When does the tail 1/r⁴ + 4/r¹² outside a hard core first bind in the s wave? Pointwise and averaged bounds

Take H = −∇² − g v(r) (ħ = 1, mass ½) in the continuum in three dimensions, with v(r) = 1/r⁴ + 4/r¹² outside a hard core at r = 1, where the wavefunction vanishes. Bound states with ℓ = 0 appear at g = g₁, g₂, …. Write the radial function at zero energy as f/r, and bound g₁ by iterating from f₀ = 1 − 1/r². Compare the start 1 − 1/r⁴, and the case of ℓ = 1.

Bounds are rounded outwards (lower ones down, upper ones up), and Temple's parameter ρ is rounded down. Errors and gaps come from the printed numbers.

Let h = Gf be the bounded solution of −h″ = v f with h(1) = 0. G has a positive kernel and eigenvalues 1/gⱼ, so g₁ lies between the extremes of f/Gf for any positive f (Collatz–Wielandt). Put fₙ₊₁ = Gfₙ.

v f₀ = 1/r⁴ − 1/r⁶ + 4/r¹² − 4/r¹⁴
f₁ = 1093/8580 − 1/(6r²) + 1/(20r⁴) − 2/(55r¹⁰) + 1/(39r¹²)
f₀/f₁ has its minimum 1/(1093/8580) = 8580/1093 ≈ 7.8500 at r = ∞, and has its maximum, from the slopes, 2/(406/2145) = 2145/203 ≈ 10.567 at r = 1. Indeed f₀ − (8580/1093)f₁ = z²(1 − z²)(337 − 92z² − 92z⁴ − 92z⁶ + 220z⁸)/1093 ≥ 0, with z = 1/r.
v f₁ = 1093/(8580r⁴) − 1/(6r⁶) + 1/(20r⁸) + 1093/(2145r¹²) − 116/(165r¹⁴) + 44/(195r¹⁶) − 8/(55r²²) + 4/(39r²⁴)
f₂ = 6904057/455855400 − 1093/(51480r²) + 1/(120r⁴) − 1/(840r⁶) − 1093/(235950r¹⁰) + 29/(6435r¹²) − 22/(20475r¹⁴) + 2/(5775r²⁰) − 2/(9867r²²)
f₁/f₂ has its minimum (1093/8580)/(6904057/455855400) = 58071090/6904057 ≈ 8.4112 at r = ∞, and has its maximum, from the slopes, (406/2145)/(400628/18993975) = 1797565/200314 ≈ 8.9737 at r = 1. Then f₃ and f₄ are found in the same way, but not written out.

G is symmetric, so aᵢ₊ⱼ = ∫₁^∞ v fᵢ fⱼ dr depends only on i + j, and each aₖ/aₖ₊₁ is a Rayleigh quotient above g₁.
a₀ = 1/3 − 2/5 + 1/7 + 4/11 − 8/13 + 4/15 = 456/5005 ≈ 0.09110889
a₁ ≈ 0.0104890167, a₀/a₁ ≈ 8.686123
a₂ ≈ 0.00121117231, a₁/a₂ ≈ 8.660218
a₃ ≈ 0.000139974317, a₂/a₃ ≈ 8.652818
a₄ ≈ 0.0000161807152, a₃/a₄ ≈ 8.650688

Temple's inequality needs a number ρ ≤ g₂. Here Tr G = ∫₁^∞ r v (1 − 1/r) dr = 67/330 ≈ 0.20303, so g₁ ≤ a₁/a₂ ≤ 8.661 gives g₂ ≥ 1/(67/330 − 1/8.661) ≥ 11.4. With ρ = 11.4, g₁ ≥ (ρaₖ₊₁ − aₖ)/(ρaₖ₊₂ − aₖ₊₁) if the numerator is positive, and k = 0 gives about 0.0284659/0.00331835. The row for fₙ gives the extremes of fₙ₋₁/fₙ, and then Temple's lower and Rayleigh's upper bound from the unrounded moments up to a₂ₙ, each pair with its relative gap.

iterate | least ratio | greatest | gap/g₁ | Temple | Rayleigh | gap/g₁
f₁ | 7.84 | 10.57 | 32% | 8.578 | 8.661 | 0.96%
f₂ | 8.41 | 8.98 | 6.6% | 8.6439 | 8.65069 | 0.078%
f₃ | 8.579 | 8.736 | 1.8% | 8.64933 | 8.649896 | 0.0065%
f₄ | 8.629 | 8.675 | 0.53% | 8.649783 | 8.6498300 | 0.00054%

A validated node count gives 8.64982392 < g₁ < 8.64982393, and g₂ ≈ 29.94. Measured from the middle of that interval, the last step divided the least ratio's error by 3.4 and Rayleigh's by 12. Knowing g₂ ≥ 29.9 would raise Temple's bound at f₂ to 8.6498206, and cut its error from 0.068% to 0.000038%.

Starting instead from f₀ = 1 − 1/r⁴:
v f₀ = 1/r⁴ − 1/r⁸ + 4/r¹² − 4/r¹⁶
f₁ = 37/231 − 1/(6r²) + 1/(42r⁶) − 2/(55r¹⁰) + 2/(105r¹⁴)
f₀/f₁ has its minimum 1/(37/231) = 231/37 ≈ 6.2432 at r = ∞, and has its maximum, from the slopes, 4/(332/1155) = 1155/83 ≈ 13.916 at r = 1. Indeed f₀ − (231/37)f₁ = z²(1 − z²)(385 + 15z² − 40z⁴ − 40z⁶ + 44z⁸ + 44z¹⁰)/370 ≥ 0, with z = 1/r. Then f₂ is found in the same way, but not written out.
a₀ = 1/3 − 2/7 + 5/11 − 8/15 + 4/19 = 1312/7315 ≈ 0.1793575
a₁ ≈ 0.019908420, a₀/a₁ ≈ 9.009127
a₂ ≈ 0.0022745056, a₁/a₂ ≈ 8.752856
So a₁/a₂ gives g₁ ≤ 8.76, an error of 1.3% instead of 0.13%, and f₁/f₂ lies between 7.92 and 9.68, a gap of 20% instead of 6.6%.

For ℓ = 1, the radial function is f/r², −h″ + 2h′/r = v f with h(1) = 0, and aᵢ₊ⱼ = ∫₁^∞ v fᵢ fⱼ dr/r². From f₀ = 1 − 1/r²:
v f₀ = 1/r⁴ − 1/r⁶ + 4/r¹² − 4/r¹⁴
f₁ = 1193/16380 − 1/(10r²) + 1/(28r⁴) − 2/(65r¹⁰) + 1/(45r¹²)
f₀/f₁ has its minimum 1/(1193/16380) = 16380/1193 ≈ 13.730 at r = ∞, and has its maximum, from the slopes, 2/(134/1365) = 1365/67 ≈ 20.373 at r = 1. Indeed f₀ − (16380/1193)f₁ = z²(1 − z²)(445 − 140z² − 140z⁴ − 140z⁶ + 364z⁸)/1193 ≥ 0, with z = 1/r. Then f₂ is found in the same way, but not written out.
a₀ = 1/5 − 2/7 + 1/9 + 4/13 − 8/15 + 4/17 = 488/13923 ≈ 0.03504992
a₁ ≈ 0.0021756385, a₀/a₁ ≈ 16.11018
a₂ ≈ 0.00013554937, a₁/a₂ ≈ 16.05052
a₃ ≈ 8.4560804×10⁻⁶, a₂/a₃ ≈ 16.02981
a₄ ≈ 5.2776576×10⁻⁷, a₃/a₄ ≈ 16.02241
Tr G² = 56767/12244050 ≈ 0.0046363 and g₁ ≤ a₁/a₂ ≤ 16.06 allow ρ = 36.2. Temple's quotient at f₂ is about 0.0001705607/0.00001064904, so the moments give 16.0165 ≤ g₁ ≤ 16.0225, while f₁/f₂ lies between 15.14 and 16.77. These gaps are 0.037% and 10% of the node count's g₁ ≈ 16.02.